LiH₃⁵⁺ as an irregular cluster: a lower bound from the local energy of a combination of Slater functions

An electron moves around these fixed nuclei, with positions (x, y, z) in bohr:
  1: charge 3 at (−0.01, −0.05, −0.01)
  2: charge 1 at (0.1, 0.57, −0.08)
  3: charge 1 at (−0.57, 0.37, 0.22)
  4: charge 1 at (0.79, 0.31, 0.2)
E is the ground-state energy. In atomic units, without the constant repulsion between the nuclei, H = −∇²/2 + V, where V is the sum over the nuclei of −(charge)/(distance from the nucleus). Write Δ for ∇².
A variational calculation with many Gaussians gives E ≈ −8.600 (computed). The task is to prove a lower bound without a basis set.

Terms that are alike share a coefficient, and are written as sums:
  Σ is over all the nuclei
  Σ_C is over nucleus 3
  Σ_K is over the pair (1, 2), 0.63 apart
  Σ_L is over the pair (1, 3), 0.74 apart
  Σ_M is over the pair (2, 3), 0.76 apart
  Σ_N is over the pair (2, 4), 0.79 apart
  Σ_O is over the pair (1, 4), 0.90 apart
Inside a sum, a is the electron's distance from the first nucleus and b from the second. So |∇a| = 1 and Δa = 2/a, and c = ∇a·∇b is the cosine of the angle between the directions to the two nuclei. Also r² = x² + y² + z².

For a positive function P, which may have cusps but no kink across a surface, the local energy of φ = P is
  W = Hφ/φ = V − ΔP/(2P).
For any state ψ, integration by parts gives ⟨ψ|H − W|ψ⟩ = ∫|∇ψ − ψ∇φ/φ|²/2 ≥ 0, so E ≥ inf W (Barta's inequality). If P is a linear combination of fixed functions, W ≥ a given bound is one linear constraint on the coefficients for each point, so the best bound comes from linear programs, and needs no integrals. Only a few constraints are active. Adding a multiple of f to P changes W at the rate ((V − W)f − Δf/2)/P. The sum of these rates, weighted by the active constraints' Lagrange multipliers, is the rate at which the best bound starts to change, so it gives the coefficient's sign. The exception is an f that outgrows P far away, as a negative coefficient would then make P negative. Limits are for ε → 0⁺. Where W diverges, the constraint is that its leading coefficient is not negative, and the rates are those of that coefficient. The rates use the printed coefficients. Multipliers and optimized values are only computed. The multipliers add up to 1, apart from those where W diverges, and negligible ones are left out. “Proved” means that P > 0 and W ≥ the bound were verified for all configurations by interval arithmetic on boxes, with 1/r as a coordinate far away, and with each pole bounded through its coefficient. Proved bounds are rounded down, and the gaps and their percentages come from the bounds and E as printed.

Far away, W tends to −k²/2 if P falls off as exp(−kr), so the bound can only approach E if k ≤ √(−2E) ≈ 4.15. Start with equal orbitals on all the nuclei, P = Σ(exp(−3.6a)). At a nucleus, W has a pole with coefficient 3.6/P minus the charge. For one nucleus of each kind:
  nucleus 1: P ≈ 1.212, coefficient −0.030
  nucleus 2: P ≈ 1.225, coefficient 1.939
  nucleus 3: P ≈ 1.143, coefficient 2.150
  nucleus 4: P ≈ 1.105, coefficient 2.258
A negative pole leaves W unbounded below, so this gives no bound.

Each new term comes from a scan of simple ones, with exponents and constants sized from the variational calculation. Every candidate in turn is added, with all the coefficients roughly optimized, and is set aside if that fails or makes them very large. One of the rest is picked by how close its bound comes to the computed E, with a penalty for a long formula. The other candidates shown are sampled afterwards, favouring those that gain, but leaving out any that beat it or nearly tie. Pairs of the candidates shown are tried too, though some may be skipped. A pair is kept only if it looks clearly better than those tried that include the term picked and have no tiny coefficient. The search also tries dropping a term that it added earlier. These tries are reported only when they are adopted.

Round 1. About 190 candidates are tried for a term βf, including these:
  f = Σ_K(exp(−3.6a)/(1 + b)), Δf = Σ_K((−7.2/(a(1 + b)) + 12.96/(1 + b) − 2/(b(1 + b)²) + 7.2c/(1 + b)² + 2/(1 + b)³) exp(−3.6a)).
  f = Σ_N((a − b)² exp(−1.8a − 1.8b)), Δf = Σ_N((4(a − b)/a − 3.6(a − b)²/a − 4(a − b)/b − 3.6(a − b)²/b + 4(1 − c) + 6.48(1 + c)(a − b)²) exp(−1.8a − 1.8b)).
  f = Σ_M(exp(−3.6a)/(1 + b)), Δf = Σ_M((−7.2/(a(1 + b)) + 12.96/(1 + b) − 2/(b(1 + b)²) + 7.2c/(1 + b)² + 2/(1 + b)³) exp(−3.6a)).
  f = Σ_L((a² − b²) exp(−6a)), Δf = Σ_L((−36a + 12b²/a + 36a² − 36b² + 24bc) exp(−6a)).
  f = exp(−3.6√(0.5 + r²)), Δf = (12.96r²/(0.5 + r²) + 3.6r²/((0.5 + r²)√(0.5 + r²)) − 10.8/√(0.5 + r²)) exp(−3.6√(0.5 + r²)).
  f = Σ_K(exp(−3.6a − 1.8b)), Δf = Σ_K((−7.2/a − 3.6/b + 3.24(5 + 4c)) exp(−3.6a − 1.8b)).
With all the coefficients optimized again:
  f | best β | bound
  Σ_K(exp(−3.6a)/(1 + b)) | 6.1 | −10.4
  Σ_N((a − b)² exp(−1.8a − 1.8b)) | −4.7 | −12.5
  Σ_M(exp(−3.6a)/(1 + b)) | −0.90 | −12.6
  Σ_L((a² − b²) exp(−6a)) | −0.045 | −13.4
  exp(−3.6√(0.5 + r²)) | −0.85 | −13.2
  Σ_K(exp(−3.6a − 1.8b)) | 2.5 | −11.2
Keep Σ_K(exp(−3.6a)/(1 + b)), so that P = Σ(exp(−3.6a)) + β Σ_K(exp(−3.6a)/(1 + b)).
With β = 6, E ≥ −10.45 is proved, which leaves a gap of 1.9 to the computed E.
At the optimum, the active constraint is:
  (1) (−0.29, 0.18, 0.18), 0.34 from nucleus 3: multiplier 1

Round 2. About 190 candidates are tried for a term γf, including these:
  f = Σ_O(exp(−1.8a − 1.8b)), Δf = Σ_O((−3.6/a − 3.6/b + 6.48(1 + c)) exp(−1.8a − 1.8b)).
  f = Σ_O((a² − b²) exp(−10a)), Δf = Σ_O((−60a + 20b²/a + 100a² − 100b² + 40bc) exp(−10a)).
  f = Σ_M((a + b) exp(−1.8a − 1.8b)), Δf = Σ_M((2/a − 3.6(a + b)/a + 2/b − 3.6(a + b)/b − 7.2(1 + c) + 6.48(1 + c)(a + b)) exp(−1.8a − 1.8b)). It outgrows P far away, so γ ≥ 0.
  f = Σ_N(a exp(−3.6b)), Δf = Σ_N((2/a − 7.2a/b + 12.96a − 7.2c) exp(−3.6b)). It outgrows P far away, so γ ≥ 0.
  f = Σ_O((a + b)² exp(−1.8a − 1.8b)), Δf = Σ_O((4(a + b)/a − 3.6(a + b)²/a + 4(a + b)/b − 3.6(a + b)²/b + 4(1 + c) − 14.4(1 + c)(a + b) + 6.48(1 + c)(a + b)²) exp(−1.8a − 1.8b)). It outgrows P far away, so γ ≥ 0.
  f = Σ_K(ab exp(−3a − 3b)), Δf = Σ_K((2a/b + 2b/a − 6a(2 + c) − 6b(2 + c) + 2c + 18ab(1 + c)) exp(−3a − 3b)).
  f = Σ_K(exp(−3.6a)/(0.5 + b)), Δf = Σ_K((−7.2/(a(0.5 + b)) + 12.96/(0.5 + b) − 2/(b(0.5 + b)²) + 7.2c/(0.5 + b)² + 2/(0.5 + b)³) exp(−3.6a)).
With all the coefficients optimized again:
  f | rate at (1) | best γ | bound
  Σ_O(exp(−1.8a − 1.8b)) | −0.068 | no gain (meaning under about 1% of what is left to gain)
  Σ_O((a² − b²) exp(−10a)) | 0.26 | 0.39 | −10.35
  Σ_M((a + b) exp(−1.8a − 1.8b)) | 0.17 | 6.5 | −10.21
  Σ_N(a exp(−3.6b)) | −0.033 | no gain
  Σ_O((a + b)² exp(−1.8a − 1.8b)) | 0.026 | no gain
  Σ_K(ab exp(−3a − 3b)) | 0.033 | 25 | −9.84
  Σ_K(exp(−3.6a)/(0.5 + b)) | −0.041 | −5.3 | −10.37
Keep Σ_K(ab exp(−3a − 3b)), so that P = Σ(exp(−3.6a)) + β Σ_K(exp(−3.6a)/(1 + b)) + γ Σ_K(ab exp(−3a − 3b)).
With γ = 25 and β = 7, E ≥ −9.87 is proved, which leaves a gap of 1.3.
At the optimum, the active constraints are:
  (1) (−0.33, 0.11, 0.15), 0.36 from nucleus 3: multiplier 1
  (2) (ε − 0.01, −0.05, −0.01), on nucleus 1: the coefficient of 1/ε in W, multiplier 0.57
  (3) (0.1 + ε, 0.57, −0.08), on nucleus 2: the coefficient of 1/ε in W, multiplier 0.18

Round 3. So far k = 3.6. Try other values in P = Σ(exp(−ka)) + β Σ_K(exp(−ka)/(1 + b)) + γ Σ_K(ab exp(−3a − 3b)), optimizing the coefficients for each:
  k = 2.9: set aside (meaning that the optimization failed, or made a coefficient far larger)
  k = 3.3: set aside
  k = 3.6: −9.84
  k = 3.8: −9.88
  k = 4.1: −10.40
So k stays at 3.6.

Round 4. About 190 candidates are tried for a term δf, including these:
  f = Σ_C(exp(−3.6a)/(0.5 + a)), Δf = Σ_C((−7.2/(a(0.5 + a)) + 12.96/(0.5 + a) − 2/(a(0.5 + a)²) + 7.2/(0.5 + a)² + 2/(0.5 + a)³) exp(−3.6a)).
  f = Σ_L((b − a) exp(−3.6b)), Δf = Σ_L((−2/a + 2/b − 14.4 + 7.2a/b − 12.96a + 12.96b + 7.2c) exp(−3.6b)).
  f = Σ_L(exp(−3.6b)/(0.5 + a)), Δf = Σ_L((−7.2/(b(0.5 + a)) + 12.96/(0.5 + a) − 2/(a(0.5 + a)²) + 7.2c/(0.5 + a)² + 2/(0.5 + a)³) exp(−3.6b)).
  f = Σ_C(a² exp(−3.6a)), Δf = Σ_C((6 − 21.6a + 12.96a²) exp(−3.6a)). It outgrows P far away, so δ ≥ 0.
  f = Σ_L(exp(−3.6a)/(0.5 + b)), Δf = Σ_L((−7.2/(a(0.5 + b)) + 12.96/(0.5 + b) − 2/(b(0.5 + b)²) + 7.2c/(0.5 + b)² + 2/(0.5 + b)³) exp(−3.6a)).
With all the coefficients optimized again:
  f | rates at (1), (2), (3) | weighted sum | best δ | bound
  Σ_C(exp(−3.6a)/(0.5 + a)) | −0.29, −0.031, −0.027 | −0.31 | −0.23 | −9.79
  Σ_L((b − a) exp(−3.6b)) | 0.95, −0.016, −0.0043 | 0.94 | 0.44 | −9.47
  Σ_L(exp(−3.6b)/(0.5 + a)) | 0.94, −0.026, −0.029 | 0.92 | 0.78 | −9.57
  Σ_C(a² exp(−3.6a)) | −0.047, −0.021, −0.019 | −0.062 | no gain
  Σ_L(exp(−3.6a)/(0.5 + b)) | 0.81, 0.084, −0.042 | 0.85 | 0.43 | −9.49
Keep Σ_L((b − a) exp(−3.6b)), so that P = Σ(exp(−3.6a)) + β Σ_K(exp(−3.6a)/(1 + b)) + γ Σ_K(ab exp(−3a − 3b)) + δ Σ_L((b − a) exp(−3.6b)).
With δ = 0.5, γ = 25 and β = 7, E ≥ −9.5 is proved, which leaves a gap of 0.90.

Round 5. About 190 candidates are tried for a term ηf, including these:
  f = Σ_M((a + b) exp(−1.8a − 1.8b)). It outgrows P far away, so η ≥ 0.
  f = Σ_K(a exp(−3.6b)), Δf = Σ_K((2/a − 7.2a/b + 12.96a − 7.2c) exp(−3.6b)). It outgrows P far away, so η ≥ 0.
  f = Σ_O(ab exp(−3a − 3b)), Δf = Σ_O((2a/b + 2b/a − 6a(2 + c) − 6b(2 + c) + 2c + 18ab(1 + c)) exp(−3a − 3b)).
  f = exp(−3.6√(0.5 + r²)).
  f = Σ_M(exp(−3.6a − 1.8b)), Δf = Σ_M((−7.2/a − 3.6/b + 3.24(5 + 4c)) exp(−3.6a − 1.8b)).
  f = Σ_K(ab exp(−5a − 5b)), Δf = Σ_K((2a/b + 2b/a − 10a(2 + c) − 10b(2 + c) + 2c + 50ab(1 + c)) exp(−5a − 5b)).
With all the coefficients optimized again:
  f | best η | bound
  Σ_M((a + b) exp(−1.8a − 1.8b)) | no gain
  Σ_K(a exp(−3.6b)) | no gain
  Σ_O(ab exp(−3a − 3b)) | 2.9 | −9.34
  exp(−3.6√(0.5 + r²)) | 2.4 | −9.43
  Σ_M(exp(−3.6a − 1.8b)) | no gain
  Σ_K(ab exp(−5a − 5b)) | −41 | −9.32
Keep Σ_K(ab exp(−5a − 5b)), so that P = Σ(exp(−3.6a)) + β Σ_K(exp(−3.6a)/(1 + b)) + γ Σ_K(ab exp(−3a − 3b)) + δ Σ_L((b − a) exp(−3.6b)) + η Σ_K(ab exp(−5a − 5b)).
With η = −40, δ = 0.64, γ = 35 and β = 9, E ≥ −9.34 is proved, which leaves a gap of 0.74.

Round 6. About 190 candidates are tried for a term ζf, including these:
  f = Σ_K(exp(−3.6b)/(0.5 + a)), Δf = Σ_K((−7.2/(b(0.5 + a)) + 12.96/(0.5 + a) − 2/(a(0.5 + a)²) + 7.2c/(0.5 + a)² + 2/(0.5 + a)³) exp(−3.6b)).
  f = Σ_M(ab exp(−5a − 5b)), Δf = Σ_M((2a/b + 2b/a − 10a(2 + c) − 10b(2 + c) + 2c + 50ab(1 + c)) exp(−5a − 5b)).
  f = z exp(−6√(0.5 + r²)), Δf = (36r²z/(0.5 + r²) + 6r²z/((0.5 + r²)√(0.5 + r²)) − 30z/√(0.5 + r²)) exp(−6√(0.5 + r²)).
  f = Σ_O(exp(−3.6a − 1.8b)), Δf = Σ_O((−7.2/a − 3.6/b + 3.24(5 + 4c)) exp(−3.6a − 1.8b)).
With all the coefficients optimized again:
  f | best ζ | bound
  Σ_K(exp(−3.6b)/(0.5 + a)) | no gain
  Σ_M(ab exp(−5a − 5b)) | −17 | −9.29
  z exp(−6√(0.5 + r²)) | 34 | −9.21
  Σ_O(exp(−3.6a − 1.8b)) | no gain
Keep z exp(−6√(0.5 + r²)), so that P = Σ(exp(−3.6a)) + β Σ_K(exp(−3.6a)/(1 + b)) + γ Σ_K(ab exp(−3a − 3b)) + δ Σ_L((b − a) exp(−3.6b)) + η Σ_K(ab exp(−5a − 5b)) + ζz exp(−6√(0.5 + r²)).
With ζ = 34, η = −50, δ = 0.62, γ = 37 and β = 10, E ≥ −9.23 is proved, which leaves a gap of 0.63.

Round 7. About 190 candidates are tried for a term κf, including these:
  f = Σ_C(exp(−6a)), Δf = Σ_C((36 − 12/a) exp(−6a)).
  f = x exp(−6√(0.2 + r²)), Δf = (36r²x/(0.2 + r²) + 6r²x/((0.2 + r²)√(0.2 + r²)) − 30x/√(0.2 + r²)) exp(−6√(0.2 + r²)).
  f = y² exp(−6√(0.2 + r²)), Δf = (2 + 36r²y²/(0.2 + r²) + 6r²y²/((0.2 + r²)√(0.2 + r²)) − 42y²/√(0.2 + r²)) exp(−6√(0.2 + r²)).
  f = Σ_K(ab exp(−1.8a − 1.8b)), Δf = Σ_K((2a/b + 2b/a − 3.6a(2 + c) − 3.6b(2 + c) + 2c + 6.48ab(1 + c)) exp(−1.8a − 1.8b)). It outgrows P far away, so on its own it needs κ ≥ 0.
  f = x² exp(−3.6√(0.2 + r²))/(0.2 + r²), Δf = (2/(0.2 + r²) − 25.2x²/((0.2 + r²)√(0.2 + r²)) − 14x²/(0.2 + r²)² + 12.96r²x²/(0.2 + r²)² + 18r²x²/((0.2 + r²)²√(0.2 + r²)) + 8r²x²/(0.2 + r²)³) exp(−3.6√(0.2 + r²)).
  f = Σ_O(exp(−3.6a)/(0.5 + b)), Δf = Σ_O((−7.2/(a(0.5 + b)) + 12.96/(0.5 + b) − 2/(b(0.5 + b)²) + 7.2c/(0.5 + b)² + 2/(0.5 + b)³) exp(−3.6a)).
  f = Σ_O(exp(−3.6a)/(1 + b)), Δf = Σ_O((−7.2/(a(1 + b)) + 12.96/(1 + b) − 2/(b(1 + b)²) + 7.2c/(1 + b)² + 2/(1 + b)³) exp(−3.6a)).
With all the coefficients optimized again:
  f | best κ | bound
  Σ_C(exp(−6a)) | 0.083 | −9.20
  x exp(−6√(0.2 + r²)) | −0.72 | −9.20
  y² exp(−6√(0.2 + r²)) | −3.2 | −9.19
  Σ_K(ab exp(−1.8a − 1.8b)) | no gain
  x² exp(−3.6√(0.2 + r²))/(0.2 + r²) | 0.53 | −9.16
  Σ_O(exp(−3.6a)/(0.5 + b)) | no gain
  Σ_O(exp(−3.6a)/(1 + b)) | no gain
Some of their pairs, including the one that looked best, as κf + νg:
  f | g | best κ, ν | bound
  x exp(−6√(0.2 + r²)) | Σ_O(exp(−3.6a)/(1 + b)) | −5.9, 3.1 | −9.10
  y² exp(−6√(0.2 + r²)) | Σ_O(exp(−3.6a)/(1 + b)) | −3.1, −0.040 | −9.19
  Σ_K(ab exp(−1.8a − 1.8b)) | x² exp(−3.6√(0.2 + r²))/(0.2 + r²) | 0.095, 0.57 | −9.15
  y² exp(−6√(0.2 + r²)) | x² exp(−3.6√(0.2 + r²))/(0.2 + r²) | −0.82, 0.50 | −9.16
Keep x exp(−6√(0.2 + r²)) and Σ_O(exp(−3.6a)/(1 + b)), so that P = Σ(exp(−3.6a)) + β Σ_K(exp(−3.6a)/(1 + b)) + γ Σ_K(ab exp(−3a − 3b)) + δ Σ_L((b − a) exp(−3.6b)) + η Σ_K(ab exp(−5a − 5b)) + ζz exp(−6√(0.5 + r²)) + κx exp(−6√(0.2 + r²)) + ν Σ_O(exp(−3.6a)/(1 + b)).
With ν = 3, κ = −6, ζ = 10, η = −30, δ = 0.66, γ = 28 and β = 6.2, E ≥ −9.12 is proved, which leaves a gap of 0.52.

In all, P = Σ(exp(−3.6a)) + 6.2 Σ_K(exp(−3.6a)/(1 + b)) + 28 Σ_K(ab exp(−3a − 3b)) + 0.66 Σ_L((b − a) exp(−3.6b)) − 30 Σ_K(ab exp(−5a − 5b)) + 10z exp(−6√(0.5 + r²)) − 6x exp(−6√(0.2 + r²)) + 3 Σ_O(exp(−3.6a)/(1 + b))
gives E ≥ −9.12. The gap is 6.0% of the binding energy, −E.